Lattice gas on the maple-leaf lattice, with V₁, V₁′, V₁″ and W

The infinite maple-leaf lattice consists of the integer points (x, y) with x + 3y not divisible by 7, with metric R² = x² + xy + y². Each site has an occupation n = 0 or 1, and H = Σ V nᵢnⱼ + Σ W nᵢnⱼnₖ, counting each pair once, with couplings labelled by symmetry class. W acts on every image of the equilateral triangle (1,0), (2,0), (1,1) (1/3 per site).

class | R² | example | pairs per site
1 | 1 | (1,0) to (2,0) | 1
1′ | 1 | (1,0) to (0,1) | 1
1″ | 1 | (0,1) to (1,1) | 1/2

Bound the least energy per site E₀ at each density θ from 0 to 1, for (V₁, V₁′, V₁″, W) = (12, 8, 9, 3), (4, 1, −1, 1), (6, 2, 4, −3), (12, −9, 12, −5) and (10, 3, 9, 5).

With spatial averages θ = ⟨n⟩, P = ⟨nᵢnⱼ⟩ and T = ⟨nᵢnⱼnₖ⟩, the energy per site is E = V₁P₁ + V₁′P₁′ + (1/2)V₁″P₁″ + (1/3)WT. An inequality that holds in every state of a small cluster can be averaged over all the cluster's symmetry images. That makes it a linear constraint on these moments in any configuration, periodic or not. Below, a, b, c, … are the values on a cluster's sites, in order, and brackets give the classes of their pairs. Coexisting domains of two structures attain the chord between their points (θ, E). Kanamori's method proves a chord to be E₀ by writing E minus the chord as a sum of nonnegative terms.

For (12, 8, 9, 3), E = 12P₁ + 8P₁′ + (9/2)P₁″ + T. A search of periodic cells suggests these structures, with moments (θ, P₁, P₁′, P₁″, T):
I: the empty lattice; (0, 0, 0, 0, 0); E = 0
II: particles only where x − y ≡ 0 mod 3 (18-site cell); (1/3, 0, 0, 0, 0); E = 0
III: particles only where 2x − y ≡ 1, 2, 5, 6, 10, 11 mod 14 (12-site cell); (1/2, 1/6, 0, 1/3, 0); E = 7/2
IV: vacancies only where x − y ≡ 0 mod 3 (18-site cell); (2/3, 1/3, 1/3, 1/3, 0); E = 49/6
V: the full lattice; (1, 1, 1, 1, 1); E = 51/2

Chord I–II is exact, as E = 12P₁ + 8P₁′ + (9/2)P₁″ + T ≥ 0.
On the equilateral triangle a (1,0), b (0,1), c (1,1) [ac in class 1; ab in 1′; bc in 1″], the integer N = a+b+c has ⟨N⟩ = 3θ and ⟨N²⟩ = 3θ + 2P₁ + 2P₁′ + 2P₁″, so (N−1)(N−2) ≥ 0 gives L₁ = 1 − 3θ + P₁ + P₁′ + P₁″ ≥ 0.
On the equilateral triangle a (1,0), b (2,0), c (1,1) [all pairs in class 1], (a+b+c−1)(a+b+c−2) ≥ 0 gives L₂ = 1 − 3θ + 3P₁ ≥ 0.
Chord II–III is exact, as E − (21θ − 7) = (9/2)L₁ + (5/2)L₂ + (7/2)P₁′ + T ≥ 0.
On (1,0), (0,1) [in class 1′], L₃ = ⟨(1−a)(1−b)⟩ = 1 − 2θ + P₁′ ≥ 0.
Chord III–IV is exact, as E − (28θ − 21/2) = (9/2)L₁ + (5/2)L₂ + (7/2)L₃ + T ≥ 0.
On (0,1), (1,1) [in class 1″], L₄ = ⟨(1−a)(1−b)⟩ = 1 − 2θ + P₁″ ≥ 0.
On (1,0), (2,0) [in class 1], L₅ = ⟨(1−a)(1−b)⟩ = 1 − 2θ + P₁ ≥ 0.
On (1,0), (2,0), (1,1) [all pairs in class 1; abc in T], ⟨a(1−b)(1−c) + b(1−a)(1−c) + c(1−a)(1−b)⟩ = 3θ − 6P₁ + 3T, so L₆ = θ − 2P₁ + T ≥ 0.
Chord IV–V is exact, as E − (52θ − 53/2) = 8L₃ + (9/2)L₄ + 14L₅ + L₆ ≥ 0.

So at chemical potential μ the ground state has θ = 1/3 for 0 < μ < 21, θ = 1/2 for 21 < μ < 28 and θ = 2/3 for 28 < μ < 52. A linear program at fixed θ also bounds E₀, starting from the range that the one-site moment leaves each term alone (Fréchet's inequalities). The table gives its bound at the θ of II, III and IV as larger clusters are admitted, and the worst gap there, relative to the 163/54 by which IV beats a random arrangement with the same θ, which has E = 302/27.

θ | 1/3 | 1/2 | 2/3 | gap
each term alone (Fréchet) | 0 | 0 | 49/6 | 116%
plus L on ≤ 3 sites | 0 | 7/2 | 49/6 | 0

For (4, 1, −1, 1), E = 4P₁ + P₁′ − (1/2)P₁″ + (1/3)T. The candidates are:
I: θ = 0, E = 0
VI: particles only where 2x − y ≡ 1, 6 mod 7 (6-site cell); (1/3, 0, 0, 1/3, 0); E = −1/6
III: θ = 1/2, E = 1/2
VII: vacancies only where 2x − y ≡ 2, 5 mod 7 (6-site cell); (2/3, 1/3, 1/3, 2/3, 0); E = 4/3
V: θ = 1, E = 29/6

On the sites of L₁, (a+b−c)(a+b−c−1) ≥ 0 gives L₇ = θ − P₁ + P₁′ − P₁″ ≥ 0.
Chord I–VI is exact, as E + (1/2)θ = (1/2)L₇ + (9/2)P₁ + (1/2)P₁′ + (1/3)T ≥ 0.
Chord VI–III is exact, as E − (4θ − 3/2) = (3/2)L₂ + (1/2)L₇ + (1/2)P₁′ + (1/3)T ≥ 0.
Chord III–VII is exact, as E − (5θ − 2) = (3/2)L₂ + (1/2)L₃ + (1/2)L₇ + (1/3)T ≥ 0.
Chord VII–V is exact, as E − ((21/2)θ − 17/3) = (1/2)L₃ + (31/6)L₅ + (1/3)L₆ + (1/2)L₇ ≥ 0.
So θ = 1/3 for −1/2 < μ < 4, θ = 1/2 for 4 < μ < 5 and θ = 2/3 for 5 < μ < 21/2.

For (6, 2, 4, −3), E = 6P₁ + 2P₁′ + 2P₁″ − T. The candidates are:
I: θ = 0, E = 0
II: θ = 1/3, E = 0
IV: θ = 2/3, E = 10/3
V: θ = 1, E = 9

On the sites of L₆, ⟨ab(1−c) + ac(1−b) + bc(1−a)⟩ = 3P₁ − 3T, so L₈ = P₁ − T ≥ 0.
Chord I–II is exact, as E = L₈ + 5P₁ + 2P₁′ + 2P₁″ ≥ 0.
On the sites of L₆, L₉ = ⟨(1−a)(1−b)(1−c)⟩ = 1 − 3θ + 3P₁ − T ≥ 0.
Chord II–IV is exact, as E − (10θ − 10/3) = 2L₁ + (1/3)L₂ + L₉ ≥ 0.
Chord IV–V is exact, as E − (17θ − 8) = 2L₃ + 2L₄ + 3L₅ + L₉ ≥ 0.
So θ = 1/3 for 0 < μ < 10 and θ = 2/3 for 10 < μ < 17.

For (12, −9, 12, −5), E = 12P₁ − 9P₁′ + 6P₁″ − (5/3)T. The candidates are:
I: θ = 0, E = 0
VIII: particles only where x − 4y ≡ 1, 4, 5, 16, 17, 20 mod 21 (18-site cell); (1/3, 0, 1/3, 0, 0); E = −3
IX: vacancies only where x − 4y ≡ 1, 4, 5, 16, 17, 20 mod 21 (18-site cell); (2/3, 1/3, 2/3, 1/3, 0); E = 0
V: θ = 1, E = 22/3

On the sites of L₃, L₁₀ = ⟨a(1−b)⟩ = θ − P₁′ ≥ 0.
Chord I–VIII is exact, as E + 9θ = (5/3)L₈ + 9L₁₀ + (31/3)P₁ + 6P₁″ ≥ 0.
On the sites of L₁, (b+c−a)(b+c−a−1) ≥ 0 gives L₁₁ = θ − P₁ − P₁′ + P₁″ ≥ 0.
Chord VIII–IX is exact, as E − (9θ − 6) = (13/3)L₂ + (5/3)L₉ + 3L₁₀ + 6L₁₁ ≥ 0.
Chord IX–V is exact, as E − (22θ − 44/3) = 6L₄ + 7L₅ + (5/3)L₉ + 9L₁₀ ≥ 0.
So θ = 1/3 for −9 < μ < 9 and θ = 2/3 for 9 < μ < 22.

For (10, 3, 9, 5), E = 10P₁ + 3P₁′ + (9/2)P₁″ + (5/3)T. The candidates are:
I: θ = 0, E = 0
II: θ = 1/3, E = 0
X: particles only where 2x − y ≡ 1, 3, 5 mod 7 (6-site cell); (1/2, 1/6, 1/3, 0, 0); E = 8/3
IV: θ = 2/3, E = 35/6
V: θ = 1, E = 115/6

Chord I–II is exact, as E = 10P₁ + 3P₁′ + (9/2)P₁″ + (5/3)T ≥ 0.
Chord II–X is exact, as E − (16θ − 16/3) = 3L₁ + (7/3)L₂ + (3/2)P₁″ + (5/3)T ≥ 0.
Chord X–IV is exact, as E − (19θ − 41/6) = 3L₁ + (7/3)L₂ + (3/2)L₄ + (5/3)T ≥ 0.
Chord IV–V is exact, as E − (40θ − 125/6) = 3L₃ + (9/2)L₄ + (40/3)L₅ + (5/3)L₆ ≥ 0.
So θ = 1/3 for 0 < μ < 16, θ = 1/2 for 16 < μ < 19 and θ = 2/3 for 19 < μ < 40.

The searches whose results were kept took 0.2 s.